Glauber dynamics of a lattice gas on the star lattice 3.12.12

Every site of the star lattice 3.12.12 (each site has 2 triangle bonds and 1 linking bond) has a particle (●) or none (○). A configuration's weight has a factor 3 per triangle bond with both ends occupied, 0 per linking bond with both ends occupied and 3 per particle. At rate 1 each site is redrawn given the rest. Bound the generator's least nonzero decay rate Δ, for all large periodic systems whose sides are multiples of 6 cells.

All bounds and ranges are rounded outwards (lower limits down, upper ones up). The percentage width comes from the printed bounds.

Dobrushin's bound. A one-site difference between two coupled copies heals at rate 1. It spreads to a neighbour no faster than its influence, the total variation by which it changes that neighbour's law. So Δ ≥ 1 − Σ influence. Throughout, outside neighbours are treated as independent, even if shared or adjacent, which only adds cases. A site's law, as one neighbour (the partner) changes, with one row for each value of its odds:
other neighbours | odds ●:○ without the partner | P(●) if the partner is ●, ○ | influence
triangle bond:
triangle ●, linking ● | 0:1 | 0, 0 | 0
triangle ●, linking ○ | 9:1 | 27/28, 9/10 | 9/140
triangle ○, linking ○ | 3:1 | 9/10, 3/4 | 3/20
linking bond:
triangle ●● | 27:1 | 0, 27/28 | 27/28
triangle ●○ | 9:1 | 0, 9/10 | 9/10
triangle ○○ | 3:1 | 0, 3/4 | 3/4
Here 1 − (2·0.15 + 1·27/28) is about −0.26, so it fails.

Pairs. Minus the generator is a sum H of projectors hₓ = 1 − (conditional average over site x), which commute unless adjacent, so H² ≥ H + Σ{h,h′} over bonds. Also {h,h′} ≥ −c(h + h′), with c the two sites' maximal correlation given the rest. The largest distinct values:
bond | their odds without each other | joint weights | c²
triangle | 3:1, 3:1 | [[27,3], [3,1]] | 18²/(30·4·30·4) = 9/400
linking | 27:1, 27:1 | [[0,27], [27,1]] | 729²/(27·28·27·28) = 729/784
So the largest c on each bond equals the largest influence, and this gains nothing on Dobrushin.

Clusters. A semidefinite program shares the products in H² among the bonds and the connected sets of k sites, so that each set's Σb{h,h′} + Σah is ≥ 0 for every boundary. Then Δ ≥ 1 − Σa, summed over the sets that contain a site.
k | shapes | boundary cases | Δ ≥ (each a constant) | Δ ≥ (each a depends on the neighbours) | unknowns in the latter | seconds
2 | 2 | 11 | fails (≈ −0.26) | fails (≈ −0.098) | 7 | 0.01
3 | 2 | 32 | fails (≈ −0.095) | fails (≈ −0.032) | 25 | 0.02
4 | 3 | 62 | fails (≈ −0.017) | fails (≈ −0.0057) | 44 | 0.07
5 | 3 | 113 | fails (≈ −0.0020) | 0.00145 | 74 | 0.6
Without the positive products of non-neighbours, k = 5 gives none.

Upper bound. Δ ≤ ⟨H²⟩/⟨H⟩ for any test function. Take Σεₓuₓ, with u = 1, 0 on ●, ○ and ε changing sign across linking bonds only. With dₓ = hₓuₓ, the ratio is 1 + 2Σ_bonds Re(ε*ε′)⟨dd′⟩/Σ_sites |ε|²⟨d²⟩. Each average lies between its extremes over all boundary conditions of a surrounding patch:
patch | ⟨d²⟩ | ⟨dd′⟩ triangle | ⟨dd′⟩ linking | Δ ≤
6 sites (0.01 s) | 0.0207 to 0.09 | −0.0057 to −0.00046 | 0.0189 to 0.0804 | 0.780
10 sites (0.01 s) | 0.0228 to 0.0887 | −0.0057 to −0.00057 | 0.0258 to 0.0589 | 0.697
14 sites (0.02 s) | 0.029 to 0.0735 | −0.00484 to −0.00077 | 0.0258 to 0.0575 | 0.629
20 sites (0.5 s) | 0.031 to 0.0664 | −0.0038 to −0.00107 | 0.0267 to 0.054 | 0.566
Per cell, the last is 1 + (−12·0.00107 − 6·0.0267)/(6·0.0664). So 0.00145 ≤ Δ ≤ 0.566, a width of 99.7% of the upper bound.